The order of the low levels of He₃⁴⁺ beside a charge −1/2 (regular tetrahedron, R = 1.25 bohr)

Two electrons move in the continuum around fixed point charges: He(1), He(2), He(3) and X form a regular tetrahedron of edge R, where R = 1.25. In atomic units Ĥ = h₁ + h₂ + 1/r₁₂, with h = −∇²/2 − 2/r_He(1) − 2/r_He(2) − 2/r_He(3) + (1/2)/r_X. Energies omit the Coulomb energy among the centres, −3·1/1.25 + 3·4/1.25 = 7.2. The point group is C3v, with He(1) at (0.36, 0.63, −0.08), He(2) at (0.36, −0.63, −0.08), He(3) at (−0.72, 0, −0.08) and X at (0, 0, 0.94). Levels are numbered 1¹A₁, 2¹A₁, … in each sector. How much of their order can be proved?

Bounds are rounded outwards (lower ones down, upper ones up). Gaps come from the printed numbers.

The states of h below −1.25 are counted by the eigenvalues above 1 of its Birman–Schwinger kernel. Expanding that in 1540 Sturmians, with a bound on the rest, shows that eigenvalue number 14 is at most 0.949, so there are only 13: 5×a₁ + 4×e. Gaussian orbitals |i⟩ approximate those, and 3×a₁ + 3×e more allow for correlation. Bounds on their residuals prove h ≥ Σ eᵢ|i⟩⟨i| − 1.25(1 − P), where P projects on all 22. These are the main ones used below, with their radius about the centre of |charge|, their mean inverse distance from each kind of centre (which shows where they sit) and their e:

orbital | √⟨r²⟩ | ⟨1/r_He(1)⟩ | ⟨1/r_X⟩ | e
1a₁ | 0.855 | 1.34 | 0.85 | −5.535
1e | 1.10 | 1.27 | 0.74 | −3.914
2a₁ | 1.49 | 0.77 | 0.77 | −2.590
3a₁ | 2.03 | 0.63 | 0.55 | −2.150
2e | 1.9 | 0.69 | 0.53 | −1.895

Without repulsion a configuration has its bare energy, the sum of its e. A state with an electron outside P is only known to lie above −5.535 − 1.25 = −6.785, a ceiling on every bound from these orbitals. Bazley's projection restores part of the repulsion: by Cauchy–Schwarz, 1/r₁₂ is at least the operator that is (Q r₁₂ Q)⁻¹ on a set Q of configurations and 0 elsewhere, so that replacement lowers every level. Here Q holds all 484 products, and the true Ĥ in the same space gives upper bounds (21 s). Each gap is relative to the level's distance below the one-electron ion at −5.534.

level | leading configuration (uncertified) | its bare energy | lower | upper | gap
1¹A₁ | (1a₁)² 98% | −5.535 − 5.535 = −11.070 | −10.025 | −9.974 | 1.1%
1³E | 1a₁ 1e over 99% | −5.535 − 3.914 = −9.449 | −8.716 | −8.701 | 0.47%
1¹E | 1a₁ 1e 94% | −5.535 − 3.914 = −9.449 | −8.372 | −8.298 | 2.7%
1³A₁ | 1a₁ 2a₁ 98% | −5.535 − 2.590 = −8.125 | −7.468 | −7.452 | 0.83%
2¹A₁ | 1a₁ 2a₁ 95% | −5.535 − 2.590 = −8.125 | −7.367 | −7.331 | 2.0%
2³A₁ | 1a₁ 3a₁ 98% | −5.535 − 2.150 = −7.685 | −7.162 | −7.143 | 1.2%
1³A₂ | (1e)² 99% | −3.914 − 3.914 = −7.828 | −7.124 | −7.107 | 1.1%
3¹A₁ | 1a₁ 3a₁ 96% | −5.535 − 2.150 = −7.685 | −7.100 | −7.052 | 3.2%
2¹E | (1e)² 61% | −3.914 − 3.914 = −7.828 | −7.055 | −7.026 | 1.9%
2³E | 1a₁ 2e 95% | −5.535 − 1.895 = −7.430 | −6.880 | −6.843 | 2.8%

The same calculation puts every other level at −6.842 or above, so exactly 3·1 + 2·2 + 3·3 + 2·6 = 28 states lie lower, counting each level's spin and spatial degeneracy. The proved order is 1¹A₁ < 1³E < 1¹E < 1³A₁ < 2¹A₁ < 2³A₁ < 1³A₂ < {3¹A₁, 2¹E} < 2³E, with overlapping enclosures in braces. Repulsion puts 2³A₁ below 2¹E, although 1a₁ 3a₁ starts 0.143 above (1e)².

Separate Temple–Lehmann bounds with correlated Gaussians narrow 1¹A₁ to [−9.9789272, −9.9789015], 1³E to [−8.702931, −8.702794], 1¹E to [−8.306949, −8.306413], 2¹A₁ to [−7.3419, −7.3381] and 3¹A₁ to [−7.0751, −7.0697]. That sharpens the order to 1¹A₁ < 1³E < 1¹E < 1³A₁ < 2¹A₁ < 2³A₁ < 1³A₂ < 3¹A₁ < 2¹E < 2³E.

Where one configuration makes up at least half of both a triplet and a singlet of the same symmetry, the best of these enclosures test Hund's rule. The means are those of the pure configuration in each spin:

configuration | levels | ⟨r₁₂⟩ | ⟨1/r₁₂⟩ | singlet − triplet | lower level
1a₁ 1e | 1³E, 1¹E | 1.49, 1.05 | 0.763, 1.28 | [0.395845, 0.396518] | triplet
1a₁ 2a₁ | 1³A₁, 2¹A₁ | 1.66, 1.48 | 0.700, 0.872 | [0.1101, 0.1299] | triplet
1a₁ 3a₁ | 2³A₁, 3¹A₁ | 2.08, 2.02 | 0.561, 0.682 | [0.0679, 0.0923] | triplet